Sturmian bounds for Li₂H₆¹¹⁺ as a piece of the face-centred cubic lattice

Nuclei 1–8, of charges 1, 1, 1, 3, 3, 1, 1, 1, are fixed at (0,1,0), (1,1,1), (1,2,0), (1,3,1), (2,0,1), (2,1,2), (2,2,1) and (3,2,2), in units of 0.8/√2. An electron in ℝ³, at distances r₁, …, r₈ from them, has H = −½Δ − 1/r₁ − 1/r₂ − 1/r₃ − 3/r₄ − 3/r₅ − 1/r₆ − 1/r₇ − 1/r₈ in atomic units. We enclose its ground energy E.

Bounds are rounded outwards (lower ones down, upper ones up), and the ratios Mv/v up for E's lower bound and down for its upper one. Gaps and percentages of −E come from the printed bounds.

The point group Ci makes the sites within {1,8}, {2,7}, {3,6} and {4,5} equivalent. The table gives the distances Rᵢⱼ, the potential of the other charges Zⱼ, and ⟨H⟩ (rounded up) in each nucleus's own 1s orbital. Distances, overlaps and matrices are shown rounded, but used unrounded.
site | to 1 | to 2 | to 3 | to 4 | to 5 | to 6 | to 7 | to 8 | Σ Zⱼ/Rᵢⱼ | 1s energy
1 | 0 | 0.8 | 0.8 | 1.39 | 1.39 | 1.6 | 1.39 | 2.12 | 8.65 | −7.39
2 | 0.8 | 0 | 0.8 | 1.13 | 0.8 | 0.8 | 0.8 | 1.39 | 12.1 | −8.74
3 | 0.8 | 0.8 | 0 | 0.8 | 1.39 | 1.39 | 0.8 | 1.6 | 11.0 | −8.28
4 | 1.39 | 1.13 | 0.8 | 0 | 1.79 | 1.39 | 0.8 | 1.39 | 7.23 | −11.6
Site 4 gives E ≤ −11.6, and merging all 12 units of charge gives E ≥ −72.

In the inner product of −½Δ + k²/2, k/rᵢ = Σₙ Pᵢₙ/n, where Pᵢₙ projects on the n² Sturmians of shell n about site i (hydrogen orbitals, all with exponent k). So H ≥ −k²/2 exactly when K = Σ ZᵢPᵢₙ/n is at most k (Birman–Schwinger). Past shell N, replacing 1/n by 1/(N+1) raises K and gives a lower bound on E, while replacing it by 0 gives an upper bound. As Σₙ Pᵢₙ = 1, either leaves a finite matrix.

For N = 1, K ≤ 6 + ½Σ ZᵢPᵢ₁, and that sum's nonzero eigenvalues are those of Mᵢⱼ = S(Rᵢⱼ)Zⱼ, with the overlap S(R) = (1+kR)e^(−kR). For a positive v, the top one lies between the least and greatest (Mv)ᵢ/vᵢ (Collatz–Wielandt). At k = 7.6, S(0.8) = 0.016, S(1.13) = 0.0018 and the rest are under 0.0005. Here are M, with its columns summed over equivalent sites, and a v:
M | 1,8 | 2,7 | 3,6 | 4,5 | v | Mv/v
1 | 1.000 | 0.017 | 0.016 | 0.002 | 1 | 1.035
2 | 0.017 | 1.016 | 0.032 | 0.054 | 1 | 1.120
3 | 0.016 | 0.032 | 1.000 | 0.050 | 1 | 1.099
4 | 0.001 | 0.018 | 0.017 | 3.000 | 1 | 3.036
So K ≤ 6 + 3.036/2 ≤ 7.6, and E ≥ −28.88.
For the upper bound, K ≥ Σ ZᵢPᵢ₁. At k = 3.4, S(0.8) = 0.245, S(1.13) = 0.103, S(1.39) = 0.051, S(1.6) = 0.028, S(1.79) = 0.016 and S(2.12) = 0.0061. Here are M, with its columns summed over equivalent sites, and a v:
M | 1,8 | 2,7 | 3,6 | 4,5 | v | Mv/v
1 | 1.006 | 0.296 | 0.273 | 0.308 | 2 | 3.526
2 | 0.296 | 1.245 | 0.490 | 1.046 | 5 | 3.428
3 | 0.273 | 0.490 | 1.051 | 0.889 | 4 | 3.579
4 | 0.103 | 0.349 | 0.296 | 3.049 | 8 | 3.440
So K reaches 3.428 ≥ 3.4, and E ≤ −5.78.

More shells, with k tuned, give these bounds in interval arithmetic. Only functions invariant under Ci are needed, as the ground state is positive.
N | functions | tail 12/(N+1) | lower | upper | gap/(−E) | time
1 | 4 | 6 | −28.2 | −5.8 | 175% | 20 ms
2 | 20 | 4 | −18.2 | −8.3 | 77% | 20 ms
3 | 56 | 3 | −14.7 | −10.6 | 32% | 20 ms
4 | 120 | 12/5 | −13.5 | −12.0 | 12% | 30 ms
6 | 364 | 12/7 | −13.02 | −12.67 | 2.7% | 0.1 s
8 | 816 | 4/3 | −12.94 | −12.78 | 1.2% | 0.5 s
10 | 1540 | 12/11 | −12.906 | −12.825 | 0.63% | 2.1 s
From N = 6 to 10 the gap falls like N^−2.9. The upper bound passes site 4's −11.6 by N = 4. An uncertified Ritz calculation in 398 Gaussians gives −12.874.

A cut only misprices the weight beyond it. Here, uncertified, are the N = 10 trial state's weights ⟨Pᵢₙ⟩ in percent, the Gaussians' ⟨1/rᵢ⟩ = −∂E/∂Zᵢ, and the same derivative of the N = 2 lower bound.
site | n=1 | 2 | 3 | 4 | 5 | 6 | n>6 | ⟨1/rᵢ⟩ | at N=2
1 | 1.3 | 8.5 | 25.2 | 33.7 | 19.0 | 5.3 | 7.0 | 0.867 | 1.95
2 | 18.3 | 35.2 | 27.8 | 11.5 | 2.6 | 1.7 | 2.9 | 1.53 | 2.00
3 | 9.3 | 27.2 | 31.8 | 17.2 | 7.8 | 2.2 | 4.5 | 1.25 | 1.99
4 | 21.8 | 18.4 | 19.3 | 17.0 | 11.1 | 5.5 | 6.9 | 1.47 | 3.89
So ⟨−½Δ⟩ ≈ −12.87 + 2×0.867 + 2×1.53 + 2×1.25 + 6×1.47 ≈ 3.2. Cutting only some sites from 8 shells to 2 drops the lower bound from −12.94 to −14.38 for {4,5} (11% of −E), −13.58 for {1,8} (5.0%), −13.30 for {3,6} (2.8%) and −13.18 for {2,7} (1.9%).

Taking one nucleus away, with the others fixed, releases its repulsion less the rise in E:
removed | N | new E | repulsion lost | net energy released
1 | 7 | [−12.12, −11.90] | [8.649, 8.650] | [7.64, 7.95]
2 | 7 | [−11.61, −11.34] | [12.123, 12.124] | [10.55, 10.91]
3 | 7 | [−11.86, −11.61] | [11.011, 11.012] | [9.71, 10.05]
4 | 7 | [−10.53, −10.35] | [21.677, 21.678] | [19.12, 19.39]
Losing nucleus 4 provably releases most among these.